Symmetry sectors of hard-core bosons on a triangular prism

The bonds ⟨ij⟩ are 1–2, 1–3, 1–4, 2–3, 2–5, 3–6, 4–5, 4–6, 5–6. N bosons, at most one to a site, have H = Σ [V nᵢnⱼ + t(bᵢ†bⱼ + bⱼ†bᵢ)]. Enclose the lowest eigenvalue E₀, and find its symmetry, for
  (a) N = 3; t = 1; V = 1 on 1–4, 2–5, 3–6 and −1 elsewhere
  (b) N = 3; t = 1; V = 2
  (c) N = 3; t = 1; V = 1

Bounds are rounded outwards (lower ones down, upper ones up), and the distance from E₀ to the levels of any other sector is rounded down.

(a) Split the 20 states by their signs under the site swap (1 4)(2 5)(3 6) and the site swap (1 4)(2 6)(3 5). In a sector, the amplitudes of a few configurations fix the rest, and each row below gives Hψ at one of them.

Sector (+ +), on 111000, 110100, 110010, 110001, 100011, 011010: [[−3, 0, 0, 2, 1, 0], [0, 2, 1, 1, 1, 0], [0, 1, 1, 2, 0, 1], [1, 1, 2, 0, 1, 1], [1, 2, 0, 2, −1, 2], [0, 0, 1, 1, 1, 2]]. Its characteristic polynomial is x⁶ − x⁵ − 26x⁴ + 4x³ + 116x² − 44x − 24 = (x − 2)(x² + 2x − 2)(x³ − x² − 20x − 6). At x = −3.9 − u, x³ − x² − 20x − 6 is −(u³ + 12.7u² + 33.43u + 2.529), which has no zero for u ≥ 0, and at x = −3.8 it has the other sign, 0.688. The factor x² + 2x − 2 first vanishes at −1 − √3 ≈ −2.73 and x − 2 vanishes at 2. So the lowest root lies between −3.9 and −3.8.

Sector (+ −), on 110100, 110010, 110001, 011010: [[0, 1, 1, 0], [1, 1, 0, 1], [1, 0, −2, −1], [0, 1, −1, 0]]. Each diagonal entry, less the sizes of the rest of its row, gives the start of a Gershgorin disc: −2, −1, −4, −2. So no level is below −4.

Sector (− +), on 110100, 110010, 110001, 011010: [[−2, 1, 1, 0], [1, −1, 0, 1], [1, 0, 0, −1], [0, 1, −1, −2]]. Gershgorin's discs start at −4, −3, −2, −4. So no level is below −4.

Sector (− −), on 111000, 110100, 110010, 110001, 100011, 011010: [[−3, 0, 0, 2, −1, 0], [0, 0, 1, 1, −1, 0], [0, 1, −1, 2, 0, 1], [1, 1, 2, −2, 1, 1], [−1, −2, 0, 2, −1, −2], [0, 0, 1, 1, −1, 0]]. Its polynomial is x⁶ + 7x⁵ − 56x³ − 44x² + 60x = x(x² + 2x − 2)(x³ + 5x² − 8x − 30). At x = −5.46 − u, x³ + 5x² − 8x − 30 is −(u³ + 11.38u² + 26.8348u + 0.0333…), and at x = −5.45 it is about 0.23. The factor x² + 2x − 2 first vanishes at −1 − √3 ≈ −2.73 and x vanishes at 0. So the lowest root lies between −5.46 and −5.45.

So −5.46 ≤ E₀ ≤ −5.45, in sector (− −). Every level of the other sectors is at least 1.45 higher. A bound from the fully symmetric sector alone would have been false.

(b) Split the 20 states by their signs under the site swap (1 4)(2 5)(3 6) and the site swap (1 4)(2 6)(3 5).

Sector (+ +), on 111000, 110100, 110010, 110001, 100011, 011010: [[6, 0, 0, 2, 1, 0], [0, 6, 1, 1, 1, 0], [0, 1, 5, 2, 0, 1], [1, 1, 2, 3, 1, 1], [1, 2, 0, 2, 2, 2], [0, 0, 1, 1, 1, 6]]. Its polynomial is x⁶ − 28x⁵ + 302x⁴ − 1568x³ + 3949x² − 4164x + 1188 = (x − 9)(x − 6)(x² − 5x + 2)(x² − 8x + 11). The factor x² − 5x + 2 first vanishes at 5/2 − √17/2 ≈ 0.44 and x² − 8x + 11 first vanishes at 4 − √5 ≈ 1.76. The lowest root is 5/2 − √17/2 ≈ 0.4384.

Sector (+ −), on 110100, 110010, 110001, 011010: [[4, 1, 1, 0], [1, 5, 0, 1], [1, 0, 1, −1], [0, 1, −1, 4]]. Gershgorin's discs start at 2, 3, −1, 2. So no level is below −1.

Sector (− +), on 110100, 110010, 110001, 011010: [[2, 1, 1, 0], [1, 3, 0, 1], [1, 0, 3, −1], [0, 1, −1, 2]]. Gershgorin's discs start at 0, 1, 1, 0. So no level is below 0.

Sector (− −), on 111000, 110100, 110010, 110001, 100011, 011010: [[6, 0, 0, 2, −1, 0], [0, 4, 1, 1, −1, 0], [0, 1, 3, 2, 0, 1], [1, 1, 2, 1, 1, 1], [−1, −2, 0, 2, 2, −2], [0, 0, 1, 1, −1, 4]]. Its polynomial is x⁶ − 20x⁵ + 142x⁴ − 388x³ + 65x² + 1208x − 1008 = (x − 7)(x − 4)²(x − 1)(x² − 4x − 9). The lowest root is 2 − √13 ≈ −1.6056.

So E₀ = 2 − √13 ≈ −1.6056, in sector (− −). Every level of the other sectors is at least 0.60 higher. A bound from the fully symmetric sector alone would have been false.

(c) Split the 20 states by their signs under the site swap (1 4)(2 5)(3 6) and the site swap (1 4)(2 6)(3 5).

Sector (+ +), on 111000, 110100, 110010, 110001, 100011, 011010: [[3, 0, 0, 2, 1, 0], [0, 4, 1, 1, 1, 0], [0, 1, 3, 2, 0, 1], [1, 1, 2, 2, 1, 1], [1, 2, 0, 2, 1, 2], [0, 0, 1, 1, 1, 4]]. Its polynomial is x⁶ − 17x⁵ + 100x⁴ − 232x³ + 116x² + 188x − 48 = (x − 4)(x² − 2x − 2)(x³ − 11x² + 28x − 6). At x = −u, x³ − 11x² + 28x − 6 is −(u³ + 11u² + 28u + 6). The factor x² − 2x − 2 first vanishes at 1 − √3 ≈ −0.73 and x − 4 vanishes at 4. The lowest root is 1 − √3 ≈ −0.7321.

Sector (+ −), on 110100, 110010, 110001, 011010: [[2, 1, 1, 0], [1, 3, 0, 1], [1, 0, 0, −1], [0, 1, −1, 2]]. Gershgorin's discs start at 0, 1, −2, 0. So no level is below −2.

Sector (− +), on 110100, 110010, 110001, 011010: [[0, 1, 1, 0], [1, 1, 0, 1], [1, 0, 2, −1], [0, 1, −1, 0]]. Gershgorin's discs start at −2, −1, 0, −2. So no level is below −2.

Sector (− −), on 111000, 110100, 110010, 110001, 100011, 011010: [[3, 0, 0, 2, −1, 0], [0, 2, 1, 1, −1, 0], [0, 1, 1, 2, 0, 1], [1, 1, 2, 0, 1, 1], [−1, −2, 0, 2, 1, −2], [0, 0, 1, 1, −1, 2]]. Its polynomial is x⁶ − 9x⁵ + 14x⁴ + 68x³ − 204x² + 52x + 168 = (x − 3)(x − 2)(x² − 2x − 14)(x² − 2x − 2). The factor x² − 2x − 14 first vanishes at 1 − √15 ≈ −2.87 and x² − 2x − 2 first vanishes at 1 − √3 ≈ −0.73. The lowest root is 1 − √15 ≈ −2.8730.

So E₀ = 1 − √15 ≈ −2.8730, in sector (− −). Every level of the other sectors is at least 0.87 higher. A bound from the fully symmetric sector alone would have been false.